Weighted clusters for a compass–Heisenberg-type model on a six-coordinated tetragonal net, K = (−1, −1), J = 0.2

Spins 1/2 with Pauli matrices σ = (X, Y, Z) sit on an infinite six-coordinated tetragonal net. Its 3D cell has two sites (A1, A2), and A1(0,0,1) is A1 shifted by (0,0,1) cells. Each cell's six bonds form two symmetry classes:
class 1, K₁ = −1: x-bonds A1–A1(0,0,1), A2–A2(0,1,0) (making chains)
class 2, K₂ = −1: y-bonds A1–A2, A1–A2(0,0,−1); z-bonds A1–A2(1,0,0), A1–A2(1,−1,0) (making a connected net)
H = Σ K σᵞᵢσᵞⱼ + J Σ σᵢ·σⱼ counts each bond once, with J = 0.2. Here γ is the bond's own axis. Bound the ground-state energy per site, e.

Bounds are rounded outwards (lower ones down, upper ones up). Unless stated otherwise, gaps and percentages come from the printed numbers.

Let k₁, k₂ be the means of ⟨σᵞσᵞ⟩ over each class and c₁, c₂ those of ⟨σ·σ⟩ over each class. Then e = −k₁ − 2k₂ + 0.2 c₁ + 0.4 c₂. A symmetry that permutes the bonds' axes permutes X, Y and Z with them, by a rotation that includes time reversal if the permutation is odd. One bond is diagonal in Bell states, with levels 0.4, 1.2, −0.8, −0.8. Term by term, e ≥ −3 × 0.8 = −2.4000.

Any state bounds e from above. These repeat a unit along the given cell vectors, perhaps with commuting or disjoint gates on top, so that interval arithmetic can evaluate them on the infinite lattice.
optimized unit | repeated by | e ≤
two unentangled spins | (1,0,0) (0,1,0) (0,0,1) | −1.2 + 10⁻⁶
two spins with 6 commuting gates exp(−iθSᶻSᶻ), one a bond, in local axes | (1,0,0) (0,1,0) (0,0,1) | −1.2785
one 16-site cluster | (1,1,−1) (1,0,2) (1,−2,0) | −1.2512
one 16-site cluster joined by four 4-site gates | (1,1,−1) (1,0,2) (1,−2,0) | −1.2730

For Anderson's cluster bound, spread one cell's total couplings, −2 for k₁, −4 for k₂, 0.4 for c₁ and 0.8 for c₂, over the matching terms in a cluster, to make an operator W. Averaged over its symmetry copies, ⟨W⟩ = 2e in the ground state, so e ≥ λ/2 for its lowest eigenvalue λ. The weights can be tuned, and other terms added with weights that cancel over equivalent places, since neither changes that average. These are six of 50 clusters tried with tuned weights, each the best trade-off of bound and simplicity in its size range, except V, picked as a weaker contrast:
I, A1 with four of its six neighbours: A1, A2(0,0,−1), A1(0,0,−1), A2(1,0,0), A2(1,−1,0)
II, A1 with its six neighbours: A1, A2, A2(0,0,−1), A1(0,0,1), A1(0,0,−1), A2(1,0,0), A2(1,−1,0)
III, A1 with its six neighbours and two further sites: A1, A2(0,0,−1), A1(0,0,−1), A2(1,0,0), A2(1,−1,0), A2, A1(0,0,1), A2(1,0,−1), A2(1,−1,−1)
IV, A1 with its six neighbours and four further sites: A1, A2, A2(0,0,−1), A1(0,0,1), A1(0,0,−1), A2(1,0,0), A2(1,−1,0), A2(1,0,1), A2(1,0,−1), A2(1,−1,1), A2(1,−1,−1)
V, a class-1 bond with seven of its nine neighbours and two further sites: A1, A1(0,0,1), A2, A1(0,0,−1), A1(0,0,2), A2(1,0,0), A2(1,−1,0), A2(1,0,1), A2(1,−1,1), A1(1,0,1), A1(1,−1,1)
VI, A1 with its six neighbours and six further sites: A1, A2, A2(0,0,−1), A1(0,0,1), A1(0,0,−1), A2(1,0,0), A2(1,−1,0), A2(0,0,1), A2(0,0,−2), A2(1,0,1), A2(1,0,−1), A2(1,−1,1), A2(1,−1,−1)

The table has certified lower bounds on e, with the number of free weights in brackets. The gap is from a row's best bound to the best trial state's energy, relative to that energy's magnitude, 1.2785.
cluster | sites | bonds by class | equal weights | tuned weights | added pair terms | added four-site terms | gap | seconds
I | 5 | 2+4 | −1.5715 | −1.4440 (6) | −1.4260 (12) | none free | 12% | 0.1
II | 7 | 3+6 | −1.5235 | −1.3922 (6) | −1.3541 (12) | none free | 5.9% | 0.5
III | 9 | 4+8 | −1.5006 | −1.3572 (16) | −1.3104 (50) | not run | 2.5% | 6
IV | 11 | 5+10 | −1.4874 | −1.3420 (10) | −1.3066 (29) | not run | 2.2% | 11
V | 11 | 5+10 | −1.4899 | −1.3811 (8) | −1.3323 (28) | not run | 4.2% | 7
VI | 13 | 5+12 | −1.5128 | −1.3295 (12) | −1.3018 (48) | not run | 1.8% | 40
On VI, tuned weights close 78% of the gap from −1.5128 and added pair terms 12%. The 9 sites of III beat the 11 of V by 0.0219.

Number the sites of VI from 1 to 13. Each row's terms share its weight evenly.
for | terms | equal weight | mean in a ground state of that W | tuned weight
k₁ | 1–4, 1–5 | −0.8 | 0.323 | −1.8866
k₁ | 6–7 | −0.4 | 0.871 | −0.0569
k₁ | 10–12, 11–13 | −0.8 | 0.871 | −0.0565
k₂ | 1–2, 1–3 | −2/3 | 0.718 | −1.0311
k₂ | 1–6, 1–7 | −2/3 | 0.474 | −1.0398
k₂ | 2–4, 3–5 | −2/3 | 0.783 | −0.526
k₂ | 4–8, 5–9 | −2/3 | 0.783 | −0.4548
k₂ | 4–10, 4–12, 5–11, 5–13 | −4/3 | 0.478 | −0.9483
c₁ | 1–4, 1–5 | 0.16 | 0.694 | 0.2143
c₁ | 6–7 | 0.08 | 1.000 | 0.0957
c₁ | 10–12, 11–13 | 0.16 | 1.000 | 0.09
c₂ | 1–2, 1–3 | 2/15 | 0.654 | 0.181
c₂ | 1–6, 1–7 | 2/15 | 0.280 | 0.206
c₂ | 2–4, 3–5 | 2/15 | 0.730 | 0.122
c₂ | 4–8, 5–9 | 2/15 | 0.725 | 0.0921
c₂ | 4–10, 4–12, 5–11, 5–13 | 4/15 | 0.317 | 0.1989
Equal weights let k₂ be 0.474 on 1–6 but 0.783 on the equivalent 4–8. Tuning gives these two terms the weights −0.52 and −0.23, and both means become 0.348 in a mixture of the tuned W's lowest states. With these rounded weights, interval Cholesky factorization proves W ≥ −2.6590, so e ≥ −1.3295.

That optimum still tells apart operators that the lattice makes equivalent. Added terms equalize the sets (a), (b) and (c) in turn, each the best of up to four tried, using six of the 36 further free weights.
set | added terms | mean just before its turn | weight
(a) | Y₁Y₄, Y₁Y₅ | 0.256 | −0.15
(a) | Z₆Z₇ | 0.586 | 0.08
(a) | Z₁₀Z₁₂, Z₁₁Z₁₃ | 0.588 | 0.07
(b) | Y₂Y₃ | 0.430 | 0.1
(b) | Y₂Y₈, Y₃Y₉ | 0.399 | 0.05
(b) | Y₆Y₁₀, Y₇Y₁₂, Y₆Y₁₁, Y₇Y₁₃ | 0.060 | −0.15
(c) | Z₂Z₃ | −0.119 | 0.06
(c) | Z₂Z₈, Z₃Z₉ | −0.141 | 0.04
(c) | Z₆Z₁₀, Z₇Z₁₂, Z₆Z₁₁, Z₇Z₁₃ | −0.220 | −0.1
The 16 earlier weights are now −1.89, −0.12, 0.01, −1.08, −1.28, −0.4, −0.38, −0.86, 0.32, 0.09, −0.01, 0.22, 0.31, 0.06, 0.06, 0.15. With this rounding, W ≥ −2.6162, so e ≥ −1.3081, a gain of 0.0214. With unrounded weights, the three steps bring 71%, 19% and 10% of the gain. The table's −1.3018 comes from a separate certificate, with all 48 free weights tuned to seven decimals.

The best lower bound is the table's entry for VI with added pair terms, whose certificate isn't printed. So −1.3018 ≤ e ≤ −1.2785, which is 0.0785 to 0.1018 below the unentangled state's −1.2. Diagonalizing 16 sites with periods (1,1,−1) (1,0,2) (1,−2,0) gives an uncertified −1.2816.
uncertified mean | optimum of cluster VI | best trial state | difference × coefficient in e
k₁ | 0.8675 | 0.9324 | −0.0649
k₂ | 0.1973 | 0.1292 | 0.1362
c₁ | 0.8728 | 0.9485 | 0.0151
c₂ | −0.5357 | −0.6934 | −0.0631
The last column adds up to 0.0233, which is cluster VI's gap.

Retuning cluster IV, without added terms, at other values of J gives these bounds, beside its uncertified means:
J | e ≥ | k₁ | k₂ | c₁ | c₂
−0.4 | −2.6056 | 0.34 | 0.61 | 0.98 | 0.82
−0.2 | −2.0957 | 0.39 | 0.61 | 0.97 | 0.75
0 | −1.6363 | 0.48 | 0.58 | 0.91 | 0.58
0.4 | −1.4122 | 0.99 | 0.06 | 0.98 | −0.87
0.6 | −1.6112 | 0.99 | −0.05 | 0.99 | −1.10
1 | −2.2504 | 0.75 | −0.21 | 0.67 | −1.30
Used as a trial state at another J, the original ground state has energy e + (c₁ + 2c₂)(J − 0.2), which can't be below that row's bound. Since e ≤ −1.2785, J = 0.4 gives c₁ + 2c₂ ≥ (−1.4122 + 1.2785)/0.2 ≥ −0.669 and J = 0 gives c₁ + 2c₂ ≤ (−1.6363 + 1.2785)/(−0.2) ≤ 1.789.